A strict-correlation bound on the ground state of four electrons hopping on 8 sites in a row

A finite lattice model has four spin-polarized electrons, at most one per site. The sites are at A 0, B 1, C 2, D 3, E 4, F 5, G 6, H 7. The Coulomb pair energy 60/r is rounded to w = 60, 30, 20, 15, 12, 10, 9 at distances r = 1, 2, 3, 4, 5, 6, 7. With n_i counting the particles on site i, the Hamiltonian is Ĥ = T + W, where W is the total repulsion and T hops with amplitude −t = −10 along the bonds AB, BC, CD, DE, EF, FG, GH. E₀ is its lowest eigenvalue.

Bounds are rounded outwards (lower ones down, upper ones up). Gaps come from the printed numbers.

The pair energies are
   B  C  D  E  F  G  H
A 60 30 20 15 12 10  9
B    60 30 20 15 12 10
C       60 30 20 15 12
D          60 30 20 15
E             60 30 20
F                60 30
G                   60

Upper bounds. Without hopping, the best configuration (list of occupied sites) is ACFH, with repulsion 30 + 12 + 9 + 20 + 12 + 30 = 113, so E₀ ≤ 113. A trial vector from diagonalizing 70 states gives E₀ ≤ 86.05, with ⟨n⟩ = A 0.90, B 0.15, C 0.62, D 0.32, E 0.32, F 0.62, G 0.15, H 0.90 (rounding makes them total 3.98). Gaps are relative to the 26.95 that hopping gains.

Lower bounds. For any potential u, Ĥ = (T + Σ u_i n_i) + (W − Σ u_i n_i). The first part describes free fermions, and is at least the sum of its lowest filled levels, which are rounded down here. The second is classical, and is at least its minimum over the 70 configurations.
1. Take u = 0. The filled levels sum to −18.80 − 15.33 − 10.00 − 3.48 = −47.61. The classical minimum is 113, at ACFH. So E₀ ≥ 65.39 (gap 77%).
2. Take the mean field of the trial occupations, Σ_{j≠i} w_ij ⟨n_j⟩, rounded and shifted: u = (0, 71, 34, 58, 58, 34, 71, 0). The filled levels sum to −1.44 − 1.44 + 27.11 + 29.21 = 53.44. The classical minimum is 172 − 258 = −86, at BDEG. So E₀ ≥ −32.56 (gap 440%).
3. Maximize over u, which is Kohn–Sham theory with the strictly correlated functional, and round: u = (0, 14, 0, 3, 3, 0, 14, 0). The filled levels sum to −15.74 − 10.72 − 5.52 − 2.44 = −34.42. The classical minimum is 130 − 17 = 113, at ACEG (tied with ACEH, ACFH, ADFH and BDFH). So E₀ ≥ 78.58 (gap 28%).

Before u is rounded, mixtures of the free ground states and of the classical minima share one density, A 0.74, B 0.26, C 0.57, D 0.43, E 0.43, F 0.57, G 0.26, H 0.74 (uncertified). The determinant of the filled levels is itself a trial state, with energy at most 94.0. The gap of 7.47 has two sources: the trial vector lies 3.13 above step 3's sum of levels and 4.34 above its classical minimum. Eight of the vector's likeliest configurations are
configuration | repulsion W | Σu | W − Σu above its minimum | probability
ACFH | 30 + 12 + 9 + 20 + 12 + 30 = 113 | 0 | 0 | 0.298
ACEH | 30 + 15 + 9 + 30 + 12 + 20 = 116 | 3 | 0 | 0.182
ADFH | 20 + 12 + 9 + 30 + 15 + 30 = 116 | 3 | 0 | 0.182
ACEG | 30 + 15 + 10 + 30 + 15 + 30 = 130 | 17 | 0 | 0.038
BDFH | 30 + 15 + 10 + 30 + 15 + 30 = 130 | 17 | 0 | 0.038
ADEH | 20 + 15 + 9 + 60 + 15 + 20 = 139 | 6 | 20 | 0.036
ABFH | 60 + 12 + 9 + 15 + 10 + 30 = 136 | 14 | 9 | 0.024
ACGH | 30 + 10 + 9 + 15 + 12 + 60 = 136 | 14 | 9 | 0.024

Changing the hopping, with u optimized anew and each gap relative to that hopping's gain:
t | E₀ ≥, with u = 0 | E₀ ≥, best u | E₀ ≤ | gap
1 | 108.2 | 112.097 | 112.279 | 25%
3 | 98.7 | 106.78 | 108.45 | 37%
10 | 65.3 | 78.58 | 86.05 | 28%
30 | −29.8 | −14.11 | 0.62 | 13%
100 | −362.9 | −346.29 | −326.58 | 4.5%